Exactly solvable pieces for the spin-1/2 Heisenberg model on the frustrated bilayer square lattice, J = (1, 3/4, 1/2)

Spins 1/2 sit on the infinite frustrated bilayer square lattice. Its 2D cell has two sites (A1, A2), and A1(1,0) is A1 shifted by (1,0) cells. Each cell's nine bonds form three symmetry classes:
class 1, J₁ = 1: A1–A1(1,0), A1–A1(0,1), A2–A2(1,0), A2–A2(0,1) (in a layer, making separate nets)
class 2, J₂ = 3/4: A1–A2 (rungs, making dimers)
class 3, J₃ = 1/2: A1–A2(1,0), A1–A2(−1,0), A1–A2(0,1), A1–A2(0,−1) (diagonals between the layers, making separate nets)
H = Σ J Sᵢ·Sⱼ counts each bond once, with ħ = 1. Bound the ground-state energy per site, e.

Decimal bounds are rounded outwards (lower ones down, upper ones up). Gaps and percentages come from the printed numbers.

Let cₖ be the mean of ⟨S·S⟩ over class k. The classes have 2, 1/2 and 2 bonds per site, so e = 2c₁ + (3/8)c₂ + c₃. An operator inequality on a small piece, averaged over its symmetry copies, constrains c₁, c₂ and c₃ in any state. Minimizing e under such constraints gives a lower bound. A piece's sites are numbered as listed, and a sum of spins shares its letter with its quantum number.

Single bonds allow −3/4 ≤ c₁, c₂, c₃ ≤ 1/4, so e ≥ −81/32, with the optimum c = (−3/4, −3/4, −3/4).

Stars.
(a) On the five-arm star {A1, A2, A1(1,0), A1(−1,0), A1(0,1), A1(0,−1)}, K = S₂+…+S₆ and T = S₁+K give S₁·K = (1/2)T(T+1) − (1/2)K(K+1) − 3/8, with minimum −7/4 at (K, T) = (5/2, 2) (next −5/4 at (3/2, 1), then −3/4 at (1/2, 0)). Its bonds 1–3, 1–4, 1–5, 1–6 (class 1) and 1–2 (class 2) give 4c₁ + c₂ ≥ −7/4, which the last optimum's −15/4 violates.
(b) On the eight-arm star {A1, A1(1,0), A1(−1,0), A1(0,1), A1(0,−1), A2(1,0), A2(−1,0), A2(0,1), A2(0,−1)}, K = S₂+…+S₉ and T = S₁+K give S₁·K = (1/2)T(T+1) − (1/2)K(K+1) − 3/8, with minimum −5/2 at (K, T) = (4, 7/2) (next −2 at (3, 5/2), then −3/2 at (2, 3/2)). Its bonds 1–2, 1–3, 1–4, 1–5 (class 1) and 1–6, 1–7, 1–8, 1–9 (class 3) give 4c₁ + 4c₃ ≥ −5/2, which the last optimum's −6 violates.
(c) On the nine-arm star {A1, A2, A1(1,0), A1(−1,0), A1(0,1), A1(0,−1), A2(1,0), A2(−1,0), A2(0,1), A2(0,−1)}, K = S₂+…+S₁₀ and T = S₁+K give S₁·K = (1/2)T(T+1) − (1/2)K(K+1) − 3/8, with minimum −11/4 at (K, T) = (9/2, 4) (next −9/4 at (7/2, 3), then −7/4 at (5/2, 2)). Its bonds 1–3, 1–4, 1–5, 1–6 (class 1), 1–2 (class 2) and 1–7, 1–8, 1–9, 1–10 (class 3) give 4c₁ + c₂ + 4c₃ ≥ −11/4, which the last optimum's −27/4 violates.
By (a), (b) and (c), e = (1/4)(4c₁ + c₂) + (1/8)(4c₁ + 4c₃) + (1/8)(4c₁ + c₂ + 4c₃) ≥ −7/16 − 5/16 − 11/32 = −35/32, now at c = (−3/8, −1/4, −1/4).

Simplices.
(d) On the triangle {A1, A2, A2(1,0)}, T = S₁+S₂+S₃ gives S₁·S₂ + S₁·S₃ + S₂·S₃ = (1/2)T(T+1) − 9/8, with minimum −3/4 at T = 1/2 (next 3/4 at 3/2). Its bonds 2–3 (class 1), 1–2 (class 2) and 1–3 (class 3) give c₁ + c₂ + c₃ ≥ −3/4, which the last optimum's −7/8 violates.
The new optimum also rests on a piece of an earlier kind.
(e) On the four-arm star {A1, A1(1,0), A1(−1,0), A1(0,1), A1(0,−1)}, K = S₂+S₃+S₄+S₅ and T = S₁+K give S₁·K = (1/2)T(T+1) − (1/2)K(K+1) − 3/8, with minimum −3/2 at (K, T) = (2, 3/2) (next −1 at (1, 1/2), then 0 at (0, 1/2)). Its four bonds of class 1 give 4c₁ ≥ −3/2, which the last optimum's −3/2 just meets.
By (e), (b) and (d), e = (1/4)(4c₁) + (5/32)(4c₁ + 4c₃) + (3/8)(c₁ + c₂ + c₃) ≥ −3/8 − 25/64 − 9/32 = −67/64, now at c = (−3/8, −1/8, −1/4).

Complete multipartite pieces gain nothing, as c = (−3/8, −1/8, −1/4) still satisfies all 9 inequalities kept for these pieces, which aren't listed here.

Pieces with weighted inner bonds.
(f) On the four-triangle windmill {A1, A1(1,0), A2(1,0), A1(−1,0), A2(−1,0), A1(0,1), A2(0,1), A1(0,−1), A2(0,−1)}, K = S₂+S₃, L = S₄+S₅, M = S₆+S₇, N = S₈+S₉, P = K+L+M+N and T = S₁+P give 2S₁·P + S₈·S₉ + S₆·S₇ + S₄·S₅ + S₂·S₃ = T(T+1) − P(P+1) + (1/2)N(N+1) + (1/2)M(M+1) + (1/2)L(L+1) + (1/2)K(K+1) − 15/4, with minimum −4 at (K, L, M, N, P, T) = (0, 0, 0, 1, 1, 1/2), (0, 0, 1, 1, 2, 3/2), (0, 1, 1, 1, 3, 5/2) and (1, 1, 1, 1, 4, 7/2) (next −3), up to swapping like groups of sites. Its four class-1, four class-2 and four class-3 bonds, counted with their weights, give 8c₁ + 4c₂ + 8c₃ ≥ −4, which the last optimum's −11/2 violates.
By (e), (b) and (f), e = (1/4)(4c₁) + (1/16)(4c₁ + 4c₃) + (3/32)(8c₁ + 4c₂ + 8c₃) ≥ −3/8 − 5/32 − 3/8 = −29/32, now at c = (−3/8, 1/4, −1/4).

Trial states give upper bounds.
Put the whole cell up, reversing with each step along the first or second axis. Then 4 of 4, 0 of 1 and 4 of 4 bonds are antiparallel, so c = (−1/4, 1/4, −1/4) and e ≤ −21/32 = −0.65625.
On each antiparallel bond of class 1, with i up and j down, now apply exp(−2iθ SˣᵢSʸⱼ), and write s = sin θ, u = cos θ. These gates commute, and a partner of spin S shortens a site's mean spin by u^(2S). Summing 2S over a site's partners gives m = 4. With g = uᵐ⁻¹, a gated bond's ⟨S·S⟩ is multiplied by gᵢgⱼ + s(gᵢ + gⱼ), and any other's by u^(2S) for each partner that its ends don't share:
  c₁ = −(1/4)u⁶ − (1/2)su³
  c₂ = (1/4)u⁸
  c₃ = −(1/4)u⁸
At s = 0.21, c ≈ (−0.3165, 0.2087, −0.2087) and e ≤ −0.7634.

Each row keeps the pieces above it, except in the last column. Gaps run from the exact fractions above to the −0.7634 of the gated state, relative to its magnitude.
pieces added | inequalities kept for these pieces (the strongest for each left side) | e ≥ | gap | e ≥ from these and single bonds
single bonds | 6 | −2.5313 | 232% | −2.5313
stars | 19 | −1.0938 | 43% | −1.0938
simplices | 1 | −1.0469 | 37% | −1.6563
complete multipartite pieces | 9 | −1.0469 | 37% | −1.3125
pieces with weighted inner bonds | 91 | −0.9063 | 19% | −0.9375
The last column also rests on:
  2c₁ + 2c₂ ≥ −2, from equal weights on the square {A1, A2(1,0), A2, A1(1,0)} (opposite corners first)
  4c₁ ≥ −2, from equal weights on the square {A1, A1(1,1), A1(1,0), A1(0,1)} (opposite corners first)
  8c₁ + 8c₃ ≥ −5, from equal weights on the complete bipartite graph of 2 + 8 sites {A1, A2, A1(1,0), A1(−1,0), A1(0,1), A1(0,−1), A2(1,0), A2(−1,0), A2(0,1), A2(0,−1)}
  20c₁ + 5c₂ + 4c₃ ≥ −31/4, from weights 5 (1–2, 1–3, 1–4, 1–5, 1–6) and 1 (2–3, 2–4, 2–5, 2–6) on the 6-site piece {A1, A2, A1(1,0), A1(−1,0), A1(0,1), A1(0,−1)}
  for simplices, e = c₁ + (5/8)(−c₂) + (c₁ + c₂ + c₃) ≥ −3/4 − 5/32 − 3/4 = −53/32
  for complete multipartite pieces, e = (3/16)(2c₁ + 2c₂) + (5/32)(4c₁) + (1/8)(8c₁ + 8c₃) ≥ −3/8 − 5/16 − 5/8 = −21/16
  for pieces with weighted inner bonds, e = (5/16)(−c₂) + (1/16)(20c₁ + 5c₂ + 4c₃) + (3/32)(8c₁ + 4c₂ + 8c₃) ≥ −5/64 − 31/64 − 3/8 = −15/16
Of the inequalities kept in all rows together, 110 aren't printed above, as no bound in the table needs them.

So −0.9063 ≤ e ≤ −0.7634. The gated state leaves slack 0.2340 in (e), 0.3992 in (b) and 0.6332 in (f). Multiplied by 1/4, 1/16 and 3/32, that is 41%, 17% and 42% of the gap of 0.1429. With e ≤ −0.7634, single bonds and the lettered inequalities force −0.375 ≤ c₁ ≤ −0.232; c₂ ≥ −0.465; −0.393 ≤ c₃ ≤ 0.081.

Varying J₃ alone also uses:
  4c₃ ≥ −3/2, from equal weights on the four-arm star {A1, A2(1,0), A2(−1,0), A2(0,1), A2(0,−1)}
  20c₁ + 5c₂ + 4c₃ ≥ −31/4, as above
The bound is then a broken line:
J₃ | optimal c | e ≥
0 to 3/20 | (−3/8, −1/4, 1/4) | −27/32 + (1/2)J₃
3/20 to 3/8 | (−3/8, 1/12, −1/6) | −23/32 − (1/3)J₃
3/8 to 1 | (−3/8, 1/4, −1/4) | −21/32 − (1/2)J₃
1 to 2 | (−1/4, 1/4, −3/8) | −13/32 − (3/4)J₃